Density-matrix conditions for 1H-azepine in the Pariser–Parr–Pople model

The molecule is C₆H₇N, with the SMILES C1=CC=CNC=C1. Its seven heavy atoms, numbered in that order, have one π orbital each, and the seven bonds are 1–2–…–7 and 1–7. The Hamiltonian is H = −t Σ hᵢⱼ + Σ εᵢnᵢ + U Σ nᵢ↑nᵢ↓ + Σ Vᵢⱼ(nᵢ − zᵢ)(nⱼ − zⱼ), where hᵢⱼ = Σσ (c†ᵢσ cⱼσ + h.c.) hops along a bond. Here t = 2.4 eV and U = 8 eV. The site energy εᵢ is −8 eV on nitrogen 5, and 0 elsewhere. The core charge zᵢ is 2 on atom 5, and 1 elsewhere. The geometry is idealized as flat, with bonds of 1.4 Å and regular rings. The last sum has each pair of atoms once. At r Å apart, Vᵢⱼ is the screened form U/(2√(1 + 0.6117r²)) rounded to 0.01 eV, which at the shortest distances gives 2.70 eV at 1.40 Å, 1.81 eV at 2.52 Å and 1.51 eV at 3.146 Å.

We bound E₀, the lowest energy of this finite lattice model with eight π electrons and any spin, by minimizing ⟨H⟩ under conditions that every two-electron density matrix obeys. The dual solutions are verified in interval arithmetic.

Bounds are rounded outwards (lower ones down, upper ones up). Gaps, gains and their percentages come from the printed numbers.

The Hückel levels are −9.331, −4.133, −2.993, −0.337, 1.068, 3.402 and 4.325 eV, so eight free electrons close a shell below a gap of 1.405 eV. The best determinant found, which breaks spin symmetry with |n↑ − n↓| up to 0.57, gives E₀ ≤ −18.684 eV and a Lanczos vector of spin 0 over 1225 determinants gives E₀ ≤ −19.769 eV, a correlation energy of 1.085 eV.

Averaged over spin rotations and the symmetry (1↔2, 3↔7, 4↔6), the one- and two-electron density matrices have 353 distinct entries, which fix ⟨H⟩ and are tied by ⟨Σnᵢ⟩ = 8 and ⟨c†c(Σnᵢ − 8)⟩ = 0. Condition D asks for ⟨A†A⟩ ≥ 0 for every combination A of products cc, which gives blocks of 28 singlet and 21 triplet pairs. Alone, it lets all 28 electron pairs take the ground state of two electrons with the one-body terms divided by 7, after the products of charges are expanded. That energy is at least −4.0446 eV for a singlet and −4.0197 eV for a triplet, so E₀ ≥ 54.18 + 28×(−4.0446) = −59.0688 eV. This puts 4.85 electrons in one orbital.

Q does the same for c†c†, and G for c†c less a constant, with 49 charge and 49 spin operators. T1 and T2 ask for ⟨A†A + AA†⟩ ≥ 0 with A made of ccc or of c†cc, in which three-electron terms cancel; T2 has 343 spin-½ and 147 spin-3/2 operators. Symmetry splits the blocks further.

conditions | largest block | seconds | E₀ ≥ | gap/correlation energy
DQ | 16 | 0.2 | −21.062 | 119%
DG | 25 | 0.5 | −20.168 | 37%
DQG | 25 | 0.6 | −19.948 | 16%
DQG + T1 | 56 | 1.4 | −19.825 | 5.2%
DQG + T2 terms within a bond | 25 | 0.7 | −19.948 | 16%
DQG + T2 terms on any two atoms | 67 | 1.3 | −19.928 | 15%
DQG + T1 + T2 | 172 | 11 | −19.794 | 2.3%

The optima found violate the missing conditions by these lowest eigenvalues, for A with a unit vector of coefficients over distinct products of spin orbitals.

optimum | Q (singlet, triplet) | G (charge, spin) | T1 (spin ½, 3/2) | T2 (spin ½, 3/2)
D | −2.9, −2.9 | −11, −15 | −3.0, −3.0 | −15, −15
DQ | imposed | −0.29, −0.13 | −0.19, −0.069 | −0.36, −0.22
DG | −0.061, −0.014 | imposed | −0.048, −0.026 | −0.066, −0.031
DQG | imposed | imposed | −0.013, −0.013 | −0.020, −0.019
DQG + T1 | imposed | imposed | imposed | −0.0031, −0.0052

A most violated T2 operator at the DQG optimum has 1%, 43% and 56% of its weight on one, two and three atoms. Of the 0.154 eV that T1 and T2 gain together, T1 alone brings 80% and T2 within bonds 0%. Taking one block out of DQG lowers its unrounded bound (in eV) by 0.616 for G's charge block, 0.286 for G's spin block, 0.164 for Q's singlets, 0.068 for D's singlets and 0.012 for Q's triplets, and by under 0.001 for D's triplets. Some of the uncertified optimal moments compare with the symmetry-averaged trial state's as follows.

moment | DQ | DQG | all five | trial state
⟨n₁⟩ | 1.032 | 1.019 | 1.014 | 1.013
⟨n₃⟩ | 1.069 | 1.060 | 1.061 | 1.061
⟨n₄⟩ | 1.034 | 1.025 | 1.019 | 1.017
⟨n₅⟩ | 1.729 | 1.793 | 1.811 | 1.817
⟨n₁↑n₁↓⟩ | 0.126 | 0.145 | 0.151 | 0.152
⟨n₃↑n₃↓⟩ | 0.155 | 0.176 | 0.183 | 0.185
⟨n₄↑n₄↓⟩ | 0.134 | 0.150 | 0.152 | 0.153
⟨n₅↑n₅↓⟩ | 0.731 | 0.796 | 0.816 | 0.822
⟨h₁₂⟩ | 1.339 | 1.347 | 1.418 | 1.438
⟨h₁₇⟩ | 0.802 | 0.838 | 0.775 | 0.758
⟨h₃₄⟩ | 1.432 | 1.426 | 1.487 | 1.505
⟨h₄₅⟩ | 0.680 | 0.621 | 0.592 | 0.584
⟨S₁·S₂⟩ | −0.482 | −0.381 | −0.399 | −0.406
⟨S₁·S₇⟩ | −0.196 | −0.173 | −0.142 | −0.131
⟨S₃·S₄⟩ | −0.498 | −0.401 | −0.419 | −0.425
⟨S₄·S₅⟩ | −0.062 | −0.037 | −0.031 | −0.028
natural occupation 3 | 1.905 | 1.902 | 1.904 | 1.905
natural occupation 4 | 1.615 | 1.588 | 1.666 | 1.687
natural occupation 5 | 0.400 | 0.420 | 0.333 | 0.310
natural occupation 6 | 0.095 | 0.094 | 0.096 | 0.095

As the electron number N varies, the first three rungs give these lower bounds.

N | best determinant | trial spin | E₀ ≤ | DQ | DG | DQG | last gap/correlation energy
6 | −21.614 | 0 | −22.736 | −24.035 | −22.997 | −22.915 | 16%
7 | −21.251 | 1/2 | −22.433 | −24.000 | −23.179 | −22.876 | 37%
8 | −18.684 | 0 | −19.769 | −21.062 | −20.168 | −19.948 | 16%
9 | −11.943 | 1/2 | −12.900 | −14.133 | −13.816 | −13.234 | 35%
10 | −2.452 | 0 | −3.400 | −4.157 | −4.178 | −3.466 | 7.0%